Four spins coupled to three boson modes

X and Z are Pauli matrices, a string is a product of them, and a₁, a₂ and a₃ annihilate bosons. Enclose the lowest eigenvalue E₀ of
  (a) H = −2X₁ − 2X₂ − 2X₃ − 2X₄ + a₁†a₁ + (a₁ + a₁†)(2Z₁ + Z₂ + Z₃ + 2Z₄) + a₂†a₂ + (a₂ + a₂†)(2Z₁ + Z₄) + 2a₃†a₃ + (a₃ + a₃†)(2Z₂ + 2Z₄)
  (b) H = −2X₁ − X₂ − 3X₃ − X₄ + a₁†a₁ + (a₁ + a₁†)(2Z₁ + Z₂ + Z₃ + Z₄) + a₂†a₂ + (a₂ + a₂†)(Z₁ + Z₄) + a₃†a₃ + (a₃ + a₃†)(−Z₂ − Z₄)
  (c) H = −X₁ − 4X₂ − 2X₃ − 3X₄ + a₁†a₁ + (a₁ + a₁†)(Z₁ + Z₂ + Z₃ + Z₄) + 4a₂†a₂ + (a₂ + a₂†)(2Z₁ + Z₄) + a₃†a₃ + (a₃ + a₃†)(−Z₂ + Z₄)

Bounds are rounded outwards (lower ones down, upper ones up). Percentages come from the rounded numbers as printed.

(a) A mode of frequency ω that couples to a spin operator Q has ωa†a + (a + a†)Q = ω(a + Q/ω)†(a + Q/ω) − Q²/ω. The first term is nonnegative, and is dropped. Here Q²/ω is
  (2Z₁ + Z₂ + Z₃ + 2Z₄)²/1 = 10 + 4Z₁Z₂ + 4Z₁Z₃ + 8Z₁Z₄ + 2Z₂Z₃ + 4Z₂Z₄ + 4Z₃Z₄, for a₁
  (2Z₁ + Z₄)²/1 = 5 + 4Z₁Z₄, for a₂
  (2Z₂ + 2Z₄)²/2 = 4 + 4Z₂Z₄, for a₃
so H ≥ −19 + K, with K = −2X₁ − 2X₂ − 2X₃ − 2X₄ − 4Z₁Z₂ − 4Z₁Z₃ − 12Z₁Z₄ − 2Z₂Z₃ − 8Z₂Z₄ − 4Z₃Z₄. On any set of mutually anticommuting strings P, Σ⟨P⟩² ≤ 1, because the operator Σ⟨P⟩P has the mean Σ⟨P⟩² and squares to that same number. These inequalities can be added with weights. The weighted sets
  4 × {X₁, Z₁Z₂}
  1 × {X₁, Z₁Z₃}
  3 × {X₃, Z₁Z₃}
  1 × {X₂, Z₂Z₃}
  1 × {X₃, Z₂Z₃}
  3 × {X₁, Z₁Z₄}
  8 × {X₄, Z₁Z₄}
  8 × {X₂, Z₂Z₄}
  4 × {X₃, Z₃Z₄}
add up to 8⟨X₁⟩² + 9⟨X₂⟩² + 8⟨X₃⟩² + 8⟨X₄⟩² + 4⟨Z₁Z₂⟩² + 4⟨Z₁Z₃⟩² + 11⟨Z₁Z₄⟩² + 2⟨Z₂Z₃⟩² + 8⟨Z₂Z₄⟩² + 4⟨Z₃Z₄⟩² ≤ 33. By Cauchy–Schwarz, with each squared coupling divided by its coefficient in that sum,
  ⟨K⟩² ≤ 33·(4/8 + 4/9 + 4/8 + 4/8 + 16/4 + 16/4 + 144/11 + 4/2 + 64/8 + 16/4) = 7333/6,
so E₀ ≥ −53.9596.

For an upper bound, give the spins (⟨Z⟩, ⟨X⟩) = (−1, 0), (−1, 0), (−0.96, 0.28), (−1, 0), so that ⟨Q⟩ is −5.96 for a₁, −3 for a₂ and −4 for a₃. A coherent state with a = −⟨Q⟩/ω adds −⟨Q⟩²/ω, and ⟨H⟩ = −2·0.28 − 35.5216 − 9 − 0.5·16 = −53.0816.

Hence −53.9596 ≤ E₀ ≤ −53.0816, a gap of 1.7% of the trial energy's depth below the mean over all spin states with no bosons (at 0).

(b) Here Q²/ω is
  (2Z₁ + Z₂ + Z₃ + Z₄)²/1 = 7 + 4Z₁Z₂ + 4Z₁Z₃ + 4Z₁Z₄ + 2Z₂Z₃ + 2Z₂Z₄ + 2Z₃Z₄, for a₁
  (Z₁ + Z₄)²/1 = 2 + 2Z₁Z₄, for a₂
  (−Z₂ − Z₄)²/1 = 2 + 2Z₂Z₄, for a₃
so H ≥ −11 + K, with K = −2X₁ − X₂ − 3X₃ − X₄ − 4Z₁Z₂ − 4Z₁Z₃ − 6Z₁Z₄ − 2Z₂Z₃ − 4Z₂Z₄ − 2Z₃Z₄. The weighted sets
  6 × {X₁, Z₁Z₂}
  6 × {X₃, Z₁Z₃}
  3 × {X₃, Z₂Z₃}
  4 × {X₁, Z₁Z₄}
  4 × {X₄, Z₁Z₄}
  5 × {X₂, Z₂Z₄}
  1 × {X₄, Z₂Z₄}
  3 × {X₃, Z₃Z₄}
add up to 10⟨X₁⟩² + 5⟨X₂⟩² + 12⟨X₃⟩² + 5⟨X₄⟩² + 6⟨Z₁Z₂⟩² + 6⟨Z₁Z₃⟩² + 8⟨Z₁Z₄⟩² + 3⟨Z₂Z₃⟩² + 6⟨Z₂Z₄⟩² + 3⟨Z₃Z₄⟩² ≤ 32. By Cauchy–Schwarz,
  ⟨K⟩² ≤ 32·(4/10 + 1/5 + 9/12 + 1/5 + 16/6 + 16/6 + 36/8 + 4/3 + 16/6 + 4/3) = 8024/15,
so E₀ ≥ −34.1287.

For an upper bound, give the spins (⟨Z⟩, ⟨X⟩) = (1, 0), (1, 0), (0.96, 0.28), (1, 0), so that ⟨Q⟩ is 4.96 for a₁, 2 for a₂ and −2 for a₃. Then ⟨H⟩ = −3·0.28 − 24.6016 − 4 − 4 = −33.4416.

Hence −34.1287 ≤ E₀ ≤ −33.4416, a gap of 2.1% of the trial energy's depth below the mean over all spin states with no bosons (at 0).

(c) Here Q²/ω is
  (Z₁ + Z₂ + Z₃ + Z₄)²/1 = 4 + 2Z₁Z₂ + 2Z₁Z₃ + 2Z₁Z₄ + 2Z₂Z₃ + 2Z₂Z₄ + 2Z₃Z₄, for a₁
  (2Z₁ + Z₄)²/4 = 5/4 + Z₁Z₄, for a₂
  (−Z₂ + Z₄)²/1 = 2 − 2Z₂Z₄, for a₃
so H ≥ −29/4 + K, with K = −X₁ − 4X₂ − 2X₃ − 3X₄ − 2Z₁Z₂ − 2Z₁Z₃ − 3Z₁Z₄ − 2Z₂Z₃ − 2Z₃Z₄. The weighted sets
  3 × {X₂, Z₁Z₂}
  2 × {X₁, Z₁Z₃}
  1 × {X₃, Z₁Z₃}
  3 × {X₂, Z₂Z₃}
  4 × {X₄, Z₁Z₄}
  2 × {X₃, Z₃Z₄}
  1 × {X₄, Z₃Z₄}
add up to 2⟨X₁⟩² + 6⟨X₂⟩² + 3⟨X₃⟩² + 5⟨X₄⟩² + 3⟨Z₁Z₂⟩² + 3⟨Z₁Z₃⟩² + 4⟨Z₁Z₄⟩² + 3⟨Z₂Z₃⟩² + 3⟨Z₃Z₄⟩² ≤ 16. By Cauchy–Schwarz,
  ⟨K⟩² ≤ 16·(1/2 + 16/6 + 4/3 + 9/5 + 4/3 + 4/3 + 9/4 + 4/3 + 4/3) = 3332/15,
so E₀ ≥ −22.1542.

For an upper bound, give the spins (⟨Z⟩, ⟨X⟩) = (1, 0), (0.8, 0.6), (0.96, 0.28), (0.96, 0.28), so that ⟨Q⟩ is 3.72 for a₁, 2.96 for a₂ and 0.16 for a₃. Then ⟨H⟩ = −4·0.6 − 2·0.28 − 3·0.28 − 13.8384 − 0.25·8.7616 − 0.0256 = −19.8544.

Hence −22.1542 ≤ E₀ ≤ −19.8544, a gap of 12% of the trial energy's depth below the mean over all spin states with no bosons (at 0).